Two strictly correlated electrons in an exponential cloud with a Gaussian core

In continuous three-dimensional space, two electrons have a density ρ that is the sum of a part ∝ exp(−r²), holding 1.5, and a part ∝ exp(−r), holding 0.5. Pairs at distance d repel with w = 1/d. V is the least mean repulsion of any plan, a joint distribution of the two positions with density ρ.

Bounds on the repulsion are rounded outwards (lower ones down, upper ones up). Gaps come from the printed numbers.

The distance is at most r₁ + r₂, with equality on opposite sides of the centre. Its mean is therefore at most ∫rρ ≈ 1.5·1.128 + 0.5·3 = 3.192, and as w is falling and convex, V ≥ w(∫rρ) ≥ 0.313. Placing the second electron at −r₁ gives V ≤ ∫ρ/(4r) ≤ 0.486. Convexity also makes it best to match small radii with large ones, since swapping partners brings two distances closer together whenever one pair has both larger radii. With N(r) the mean number within r, the optimal plan has N(r₁) = t and N(r₂) = 2 − t, for t uniform in (0, 1). The two radii meet at r = 1.24.

To bound its energy, cut t into K equal slices. Since w is convex, a pair's mean repulsion in a slice is at least w at its mean distance (Jensen), and at most the chord of w there, drawn across all distances that the positions' ranges allow (w at the least, if they are unbounded). For K = 5, with the chords from unrounded radii:
t | inner radius | outer radius | mean distance | repulsion ≥ | ≤
0 to 0.2 | 0 to 0.590 | 3.11 to ∞ | 0.432 + 4.68 | 0.195 | 0.322
0.2 to 0.4 | 0.590 to 0.781 | 2.02 to 3.11 | 0.690 + 2.45 | 0.318 | 0.331
0.4 to 0.6 | 0.781 to 0.939 | 1.65 to 2.02 | 0.861 + 1.81 | 0.374 | 0.378
0.6 to 0.8 | 0.939 to 1.09 | 1.42 to 1.65 | 1.01 + 1.53 | 0.393 | 0.396
0.8 to 1 | 1.09 to 1.24 | 1.24 to 1.42 | 1.17 + 1.33 | 0.400 | 0.403

Averaging over the slices, with the last upper bound standing for V in gap/V:
K | V ≥ | V ≤ | gap/V | time
1 | 0.313 | 0.804 | 145% | <0.01 s
2 | 0.326 | 0.482 | 46% | <0.01 s
5 | 0.3360 | 0.3660 | 8.9% | 0.01 s
20 | 0.33868 | 0.34140 | 0.80% | 0.04 s
100 | 0.338931 | 0.339176 | 0.072% | 0.2 s
500 | 0.3389524 | 0.3389799 | 0.0081% | 0.7 s

The dual certificate is the Kantorovich potential u, with u′(r) = w′(r + f), where f is the partner's radius, and u(∞) = 0. Then u(r₁) + u(r₂) − w(d) is greatest on the plan, where it equals 0.615, so V = ∫ρu − 0.615. Uncertified values:
r | N(r) | f | w(r + f) | u(r) | u(f)
0.2 | 0.009 | 7.60 | 0.128 | 0.613 | 0.130
0.36 | 0.052 | 5.27 | 0.178 | 0.610 | 0.183
0.53 | 0.151 | 3.61 | 0.242 | 0.602 | 0.255
0.69 | 0.297 | 2.41 | 0.323 | 0.589 | 0.349
0.82 | 0.447 | 1.905 | 0.367 | 0.574 | 0.409
0.94 | 0.602 | 1.645 | 0.387 | 0.557 | 0.446
1.1 | 0.815 | 1.407 | 0.399 | 0.532 | 0.482
1.2 | 0.945 | 1.291 | 0.401 | 0.516 | 0.501
1.3 | 1.066 | 1.191 | 0.401 | 0.500 | 0.517
1.5 | 1.277 | 1.03 | 0.395 | 0.468 | 0.543
2 | 1.593 | 0.787 | 0.359 | 0.396 | 0.578
3.6 | 1.849 | 0.531 | 0.242 | 0.255 | 0.602